Free fermions in disguise: an open chain of six spins with multi-spin terms

Each site has a spin ½ with Pauli matrices X, Y, Z, and a string is a product of these. Enclose the lowest eigenvalue E₀ of
  (a) H = −2X₁ − Z₁X₂ − 2Z₁Z₂X₃ − 2Z₁Z₂Z₃X₄ − Z₄X₅ − 2Z₄Z₅X₆
  (b) H = −2X₁ − Z₁X₂ − 3Z₁Z₂X₃ − 2Z₁Z₂Z₃X₄ − 3Z₄X₅ − Z₄Z₅X₆
  (c) H = −X₁ − Z₁X₂ − 2Z₁Z₂X₃ − 2Z₁Z₂Z₃X₄ − Z₄X₅ − 2Z₄Z₅X₆
  (d) H = −2X₁ − 2Z₁X₂ − Z₁Z₂X₃ − 2Z₁Z₂Z₃X₄ − 2Z₄X₅ − 2Z₄Z₅X₆

Bounds, including intermediate ones, are rounded outwards (lower ones down, upper ones up), and the gap to the next level is rounded down. Percentages come from the rounded numbers as printed.

(a) A sum Σ aP of mutually anticommuting strings squares to Σ a², so it is at least −√(Σ a²). Splitting the terms into such groups,
  −2X₁ − Z₁X₂ − 2Z₁Z₂X₃ − 2Z₁Z₂Z₃X₄ ≥ −√(4 + 1 + 4 + 4) = −√13
  −Z₄X₅ − 2Z₄Z₅X₆ ≥ −√(1 + 4) = −√5
and E₀ ≥ −√5 − √13 ≥ −5.8417.

Among earlier terms, the j-th anticommutes with just those from number k on, where k = 1, 1, 1, 4, 4 for j = 2 to 6. As k never falls, the anticommutation graph is a unit interval graph, with no claw and no chordless cycle beyond triangles. By the theorem of Fendley and of Elman, Chapman and Flammia, the levels are then all the sums Σ ±ε, where the 1/ε² are the roots of Q(u), the sum over commuting subsets of terms of Π(−u·coefficient²). Let Qⱼ be Q for the first j terms. A subset either omits the j-th term or omits its neighbours. From Q₀ = 1,
  Q₁ = Q₀ − 4uQ₀ = 1 − 4u
  Q₂ = Q₁ − uQ₀ = 1 − 5u
  Q₃ = Q₂ − 4uQ₀ = 1 − 9u
  Q₄ = Q₃ − 4uQ₀ = 1 − 13u
  Q₅ = Q₄ − uQ₃ = 1 − 14u + 9u²
  Q₆ = Q₅ − 4uQ₃ = 1 − 18u + 45u²
So x = ε² is a root of x² − 18x + 45 = (x − 15)(x − 3):
  ε² = 15, so ε = √15
  ε² = 3, so ε = √3

Hence E₀ = −√3 − √15 ≈ −5.6050, with a gap of at least 3.464 to the next distinct level. Numerically (uncertified) E₀ ≈ −5.6050, so the first bound was 4.2% too low.

(b) Grouping the terms,
  −2X₁ − Z₁X₂ − 3Z₁Z₂X₃ − 2Z₁Z₂Z₃X₄ ≥ −√(4 + 1 + 9 + 4) = −3√2
  −3Z₄X₅ − Z₄Z₅X₆ ≥ −√(9 + 1) = −√10
and E₀ ≥ −3√2 − √10 ≥ −7.4050.

From Q₀ = 1,
  Q₁ = Q₀ − 4uQ₀ = 1 − 4u
  Q₂ = Q₁ − uQ₀ = 1 − 5u
  Q₃ = Q₂ − 9uQ₀ = 1 − 14u
  Q₄ = Q₃ − 4uQ₀ = 1 − 18u
  Q₅ = Q₄ − 9uQ₃ = 1 − 27u + 126u²
  Q₆ = Q₅ − uQ₃ = 1 − 28u + 140u²
So x = ε² is a root of x² − 28x + 140:
  ε² = 14 − 2√14, so 2.552 < ε < 2.553
  ε² = 14 + 2√14, so 4.635 < ε < 4.636

Hence E₀ ≥ −2.553 − 4.636 = −7.189 and E₀ ≤ −7.187, with a gap of at least 5.104 to the next distinct level. Numerically E₀ ≈ −7.1878, so the first bound was 3.0% too low.

(c) Grouping the terms,
  −X₁ − Z₁X₂ − 2Z₁Z₂X₃ − 2Z₁Z₂Z₃X₄ ≥ −√(1 + 1 + 4 + 4) = −√10
  −Z₄X₅ − 2Z₄Z₅X₆ ≥ −√(1 + 4) = −√5
and E₀ ≥ −√5 − √10 ≥ −5.3984.

From Q₀ = 1,
  Q₁ = Q₀ − uQ₀ = 1 − u
  Q₂ = Q₁ − uQ₀ = 1 − 2u
  Q₃ = Q₂ − 4uQ₀ = 1 − 6u
  Q₄ = Q₃ − 4uQ₀ = 1 − 10u
  Q₅ = Q₄ − uQ₃ = 1 − 11u + 6u²
  Q₆ = Q₅ − 4uQ₃ = 1 − 15u + 30u²
So x = ε² is a root of x² − 15x + 30:
  ε² = 15/2 − √105/2, so 1.541 < ε < 1.542
  ε² = 15/2 + √105/2, so 3.552 < ε < 3.553

Hence E₀ ≥ −1.542 − 3.553 = −5.095 and E₀ ≤ −5.093, with a gap of at least 3.082 to the next distinct level. Numerically E₀ ≈ −5.0946, so the first bound was 6.0% too low.

(d) Grouping the terms,
  −2X₁ − 2Z₁X₂ − Z₁Z₂X₃ − 2Z₁Z₂Z₃X₄ ≥ −√(4 + 4 + 1 + 4) = −√13
  −2Z₄X₅ − 2Z₄Z₅X₆ ≥ −√(4 + 4) = −2√2
and E₀ ≥ −2√2 − √13 ≥ −6.4340.

From Q₀ = 1,
  Q₁ = Q₀ − 4uQ₀ = 1 − 4u
  Q₂ = Q₁ − 4uQ₀ = 1 − 8u
  Q₃ = Q₂ − uQ₀ = 1 − 9u
  Q₄ = Q₃ − 4uQ₀ = 1 − 13u
  Q₅ = Q₄ − 4uQ₃ = 1 − 17u + 36u²
  Q₆ = Q₅ − 4uQ₃ = 1 − 21u + 72u²
So x = ε² is a root of x² − 21x + 72:
  ε² = 21/2 − 3√17/2, so 2.077 < ε < 2.078
  ε² = 21/2 + 3√17/2, so 4.084 < ε < 4.085

Hence E₀ ≥ −2.078 − 4.085 = −6.163 and E₀ ≤ −6.161, with a gap of at least 4.154 to the next distinct level. Numerically E₀ ≈ −6.1620, so the first bound was 4.4% too low.